One electron on the bare nuclei of C₄H₁₀S (SMILES CCCSC)

The 15 nuclei of C₄H₁₀S are fixed by this idealized Z-matrix, in bohr and degrees:
C1
C2 C1 2.9
C3 C2 2.9 C1 111
S4 C3 3.45 C2 112 C1 175
C5 S4 3.4 C3 100 C2 70
H6 C1 2.05 C2 111 C3 60
H7 C1 2.05 C2 111 C3 −60
H8 C1 2.05 C2 110 C3 180
H9 C2 2.05 C1 108 H6 −60
H10 C2 2.05 C1 109 H6 180
H11 C3 2.05 C2 111 C1 −60
H12 C3 2.05 C2 110 C1 60
H13 C5 2.05 S4 111 C3 −70
H14 C5 2.05 S4 109 C3 175
H15 C5 2.05 S4 111 C3 55
One nonrelativistic electron in ℝ³ has H = −½Δ − Σ Zᵢ/rᵢ in atomic units. We enclose the deepest levels of this ion, C₄H₁₀S⁴⁹⁺.

Bounds are rounded outwards (lower ones down, upper ones up). Percentages come from the printed numbers.

Near a nucleus Z, the other 14 attract by Φ + U₁ + U₂ + …, where the multipole Uₗ has the angular mean square (Mₗrˡ)²/(2l+1), so M₁ is the field. Its 1s level should be near e = −Z²/2 − Φ. Distances are shown rounded, but all sums use them unrounded.
S4: Φ = 6/7.89 + 6/5.27 + 6/3.45 + 6/3.4 + 1/8.54 + 1/8.43 + 1/9.35 + 1/5.72 + 1/5.52 + 1/4.61 + 1/4.42 + 2×1/4.56 + 1/4.51 ≈ 7.206, so e ≈ −135.206. The fields, 0.52 from C5, 0.50 from C3, 0.22 from C2, 0.096 from C1 and 10 more, combine to M₁ = 1.10; M₂ = 0.194 and M₃ = 0.076.

Cutting space into disjoint balls and their exterior, with Neumann conditions, lowers every level. For a nucleus alone in a ball of radius d, the slopes of hydrogen's regular s and p solutions at Zd give floors, in units of Z²: S (d = 0.9) has its first two levels above −0.501×256 and −0.127×256; C (d = 0.7) has no level under −0.522×36; H (d = 0.6) has no level under −2.557. In S4's ball the others attract by at most Σ Z/(distance − 0.9) ≈ 6/6.99 + 6/4.37 + 6/2.55 + 6/2.5 + 1/7.64 + 1/7.53 + 1/8.45 + 1/4.82 + 1/4.62 + 1/3.71 + 1/3.52 + 2×1/3.66 + 1/3.61, which rounds up to 9.2. The exterior's potential is harmonic, so it is lowest on some ball's surface. For each ball, here are that attraction, the floors under its first two levels, and the floor under the potential on its surface.
ball | others | first | second | surface
C1 | 10.8 | −29.6 | – | −19.4
C2 | 13.5 | −32.3 | – | −22.1
C3 | 14.6 | −33.4 | – | −23.2
S4 | 9.2 | −137.5 | −41.8 | −27.0
C5 | 12.4 | −31.2 | – | −21.0
H11 (the worst H) | 14.3 | −16.9 | – | −16.0
So at most one level lies under ρ = −41.8, set by S4's second level, and the ground energy is at least −137.5, against −1250 for the united atom. The balls tried give no ρ a full hartree above the 1s levels of C, so those aren't enclosed.

With that count, Temple's lower bound lies about σ²/(−41.8 − e) under the energy of a trial function with variance σ². A plain 1s has σ² ≈ M₁²/Z² + 9M₂²/2Z⁴ + 45M₃²/Z⁶. The factor 1 + Σ Uₗ(1/(lZ²) + r/((l+1)Z)), over l ≤ L, cancels those multipoles and gains about 9M₁²/4Z⁴ + 15M₂²/2Z⁶ + 525M₃²/8Z⁸.
S4: σ² ≈ 1.10²/256 + 0.194²/14564 + 0.076²/372827 ≈ 0.0047, and with every remainder bounded it is at most 0.0047, costing 0.0047/93.4 = 5.0×10⁻⁵. Polarizing gains 4.2×10⁻⁵ + 1.7×10⁻⁸ + 8.8×10⁻¹¹, and leaves σ² ≤ 2.7×10⁻⁶, 2.9×10⁻⁸, 1.3×10⁻⁸ for L = 1, 2, 3.

Temple's and Ritz's bounds take 0.1 s of interval arithmetic. The table has the level's enclosure without polarization, its widths before rounding as L grows, and the best enclosure.
level | near | L=0 | widths at L=1, 2, 3 | best | width/Φ
1 | S4 | [−135.205807, −135.205756] | 3×10⁻⁸, 3×10⁻¹⁰, 1×10⁻¹⁰ | [−135.205797403, −135.205797402] | 1×10⁻⁸%

To more digits S4's e is in [−135.2057562, −135.2057561], so level 1 lies between 4.12×10⁻⁵ and 4.14×10⁻⁵ below it. The balls' −137.5 was 1.7% too low.